Rydberg blockade on a 17-site patch of the honeycomb lattice, at detuning Δ = 4

17 atoms sit on a triangular grid of spacing 1 (dots are empty):
 1   .   2   .
   3   4   .   .
 5   .   6   7
   8   9   .  10
11   .  12  13
  14  15   .   .
16   .  17   .
A radius of 1.9 blockades 48 pairs. No such pair may be doubly excited. In units of half the Rabi frequency, H = −Σ σˣᵢ − Δk on the allowed configurations, where k counts excited atoms and Δ = 4. Bound the lowest energy E₀.

Bounds, including those on Hψ/ψ, ⟨k⟩ and the cliques' levels, are rounded outwards (lower ones down, upper ones up). Widths come from the printed bounds.

Keeping the blockade only inside the cliques {1,3,4,5}, {2}, {6,8,9,12}, {7,10,13}, {11,14,15,16}, {17} enlarges the space, which can only lower the energy. Each clique is then a superatom whose drive grows as √size, with lowest level −(4 + √(16 + 4×4))/2 > −4.829, −(4 + √(16 + 4×3))/2 > −4.646 and −(4 + √(16 + 4×1))/2 > −4.237, so E₀ ≥ −3×4.829 − 4.646 − 2×4.237 = −27.607.

Off-diagonal elements are ≤ 0, so E₀ ≥ min Hψ/ψ for any ψ > 0 (Barta). The N(k) configurations with k excitations leave at most F(k) atoms free to be excited. Take ψ = 1.6ᵏ. Then Hψ/ψ (last column) is lowest for an excited set that leaves the most free:
k | N | such a set | its free atoms | F | −k/1.6 − 4k − 1.6F ≥
0 | 1 | {} | {1…17} | 17 | −27.2
1 | 17 | {1} | {2,6…17} | 13 | −25.43
2 | 88 | {1,2} | {7…17} | 11 | −26.85
3 | 170 | {1,2,7} | {8,11,12,14,15,16,17} | 7 | −25.08
4 | 127 | {1,2,16,17} | {7,8,9,10,13} | 5 | −26.5
5 | 39 | {1,2,8,16,17} | {7,10,13} | 3 | −27.93
6 | 4 | {1,2,7,8,16,17} | {} | 0 | −27.75
So this ψ gives E₀ ≥ −27.93. From above, ψ = 6.3ᵏ weights the rows by N×39.69ᵏ, mostly k = 4 (1.59%), k = 5 (19.40%) and k = 6 (78.96%). The unrounded weights give ⟨k⟩ ≥ 5.772, so E₀ ≤ −(4 + 2/6.3)⟨k⟩ ≤ −24.92.

Now let ψ be any function of k. Barta gives E₀ ≥ −27.61 if every ratio r(k) = ψ(k+1)/ψ(k) has F(k)r(k) ≤ 27.61 − 4k − k/r(k−1). Rounding each down:
  r(0) = 27.61/17 → 1.624
  r(1) = (27.61 − 4 − 1/1.624)/13 → 1.768
  r(2) = (27.61 − 8 − 2/1.768)/11 → 1.679
  r(3) = (27.61 − 12 − 3/1.679)/7 → 1.974
  r(4) = (27.61 − 16 − 4/1.974)/5 → 1.916
  r(5) = (27.61 − 20 − 5/1.916)/3 → 1.666
and finally 27.61 − 24 − 6/1.666 ≈ 0.0086 ≥ 0. This is a tridiagonal eigenproblem with squared off-diagonals (k+1)F(k) = 17, 26, 33, 28, 25, 18. Rayleigh's upper bound replaces F(k) by its mean (k+1)N(k+1)/N(k), giving 17, 2²×88/17 ≈ 20.7, 3²×170/88 ≈ 17.4, 4²×127/170 ≈ 12.0, 5²×39/127 ≈ 7.68, 6²×4/39 ≈ 3.69.

Or each excited atom brings its own factor:
atoms | neighbours | factor | true occupation ≈
1, 16 | 1: {3,4,5} | 3.65 | 0.95
2, 17 | 2: {3,4,6} | 3.65 | 0.95
10 | 10: {6,7,12,13} | 1.72 | 0.42
7, 13 | 7: {4,6,9,10,13} | 1.48 | 0.23
3, 14 | 3: {1,2,4,5,6,8} | 0.22 | <0.0001
5, 11 | 5: {1,3,4,8,9,11} | 0.4 | 0.0002
4, 15 | 4: {1,2,3,5,6,7,9} | 0.22 | 0.0001
8 | 8: {3,5,6,9,11,12,14} | 2.43 | 0.84
6, 12 | 6: {2,3,4,7,8,9,10,12} | 0.4 | <0.0001
9 | 9: {4…8,11,12,13,15} | 1.98 | 0.09
Of the 446 configurations, none is worse than the first of these three:
  {1,2,7,11,12} excited, none free: −20 − 2/3.65 − 1/1.48 − 2/0.4 ≥ −26.224
  {3,7,11,12} excited, none free: −16 − 1/0.22 − 1/1.48 − 2/0.4 ≥ −26.222
  {1,2,8,16,17} excited, {7,10,13} free: −20 − 4/3.65 − 1/2.43 − 2×1.48 − 1.72 ≥ −26.188
So E₀ ≥ −26.224, against −27.93 with one factor.

Barta's and Rayleigh's bounds, each optimized separately, with parameters counted after symmetry and widths relative to the 1.87298 that driving provably gains below −24:
  ψ(k), from the two tridiagonal eigenvalues (6 parameters): [−27.6043, −24.9317], 143%
  a factor per excited atom (10 parameters): [−26.1830, −25.8525], 18%
  × a function of k (15 parameters): [−26.0415, −25.8526], 10%
  × a factor per free atom (23 parameters, 0.2 s): [−25.8955, −25.8713], 1.3%
  × pair factors at distance 2 in the blockade graph (52 parameters, 0.5 s): [−25.87397, −25.87298], 0.053%
  eigenvector (all 446 configurations): [−25.87299, −25.87298]

Eigenvectors also give E₀ ≥ −24.4785 at Δ = 3.75 and −27.2777 at 4.25. By concavity in Δ, the ground state's ⟨k⟩ lies between 4(25.87298 − 24.4785) = 5.57792 and 4(27.2777 − 25.87298) = 5.61888. So a measurement finds one of the 4 maximum independent sets with probability ≥ ⟨k⟩ − 5 ≥ 0.57792 (numerically 0.66).